Glauber dynamics of the hard-core gas on the honeycomb lattice

Every site of the honeycomb lattice (each site has 3 neighbours) has a particle (●) or none (○). A configuration's weight has a factor 0 per bond with both ends occupied and 1/3 per particle. At rate 1 each site is redrawn given the rest. Bound the generator's least nonzero decay rate Δ, for all large periodic systems whose sides are multiples of 6 cells.

All bounds and ranges are rounded outwards (lower limits down, upper ones up). The percentage width comes from the printed bounds.

Dobrushin's bound. A one-site difference between two coupled copies heals at rate 1. It spreads to a neighbour no faster than its influence, the total variation by which it changes that neighbour's law. So Δ ≥ 1 − Σ influence. Throughout, outside neighbours are treated as independent, even if shared or adjacent, which only adds cases. A site's law, as one neighbour (the partner) changes, with one row for each value of its odds:
other neighbours | odds ●:○ without the partner | P(●) if the partner is ●, ○ | influence
●● | 0:1 | 0, 0 | 0
○○ | 1:3 | 0, 1/4 | 1/4
Here 1 − (3·1/4) gives Δ ≥ 1/4.

Pairs. Minus the generator is a sum H of projectors hₓ = 1 − (conditional average over site x), which commute unless adjacent, so H² ≥ H + Σ{h,h′} over bonds. Also {h,h′} ≥ −c(h + h′), with c the two sites' maximal correlation given the rest. The largest distinct values:
their odds without each other | joint weights | c²
1:3, 1:3 | [[0,1], [1,3]] | 1²/(1·4·1·4) = 1/16
So the largest c equals the largest influence, and this gains nothing on Dobrushin.

Clusters. A semidefinite program shares the products in H² among the bonds and the connected sets of k sites, so that each set's Σb{h,h′} + Σah is ≥ 0 for every boundary. Then Δ ≥ 1 − Σa, summed over the sets that contain a site.
k | shapes | boundary cases | Δ ≥ (each a constant) | Δ ≥ (each a depends on the neighbours) | unknowns in the latter | seconds
2 | 1 | 2 | 0.249 | 0.249 | 1 | 0.01
3 | 1 | 7 | 0.344 | 0.344 | 5 | 0.02
4 | 2 | 15 | 0.420 | 0.420 | 11 | 0.05
5 | 2 | 33 | 0.439 | 0.439 | 21 | 0.2
Without the positive products of non-neighbours, k = 5 gives 0.300.

Upper bound. Δ ≤ ⟨H²⟩/⟨H⟩ for any test function. Take Σεₓuₓ, with u = 1, 0 on ●, ○ and ε alternating in sign. With dₓ = hₓuₓ, the ratio is 1 + 2Σ_bonds Re(ε*ε′)⟨dd′⟩/Σ_sites |ε|²⟨d²⟩. Each average lies between its extremes over all boundary conditions of a surrounding patch:
patch | ⟨d²⟩ | ⟨dd′⟩ | Δ ≤
6 sites (0.01 s) | 0.092 to 0.165 | 0.0143 to 0.0376 | 0.740
10 sites (0.02 s) | 0.092 to 0.125 | 0.0143 to 0.0327 | 0.657
14 sites (0.04 s) | 0.095 to 0.125 | 0.0143 to 0.0207 | 0.657
20 sites (0.8 s) | 0.113 to 0.125 | 0.0165 to 0.0207 | 0.604
Per cell, the last is 1 + (−6·0.0165)/(2·0.125). So 0.439 ≤ Δ ≤ 0.604, a width of 27% of the upper bound.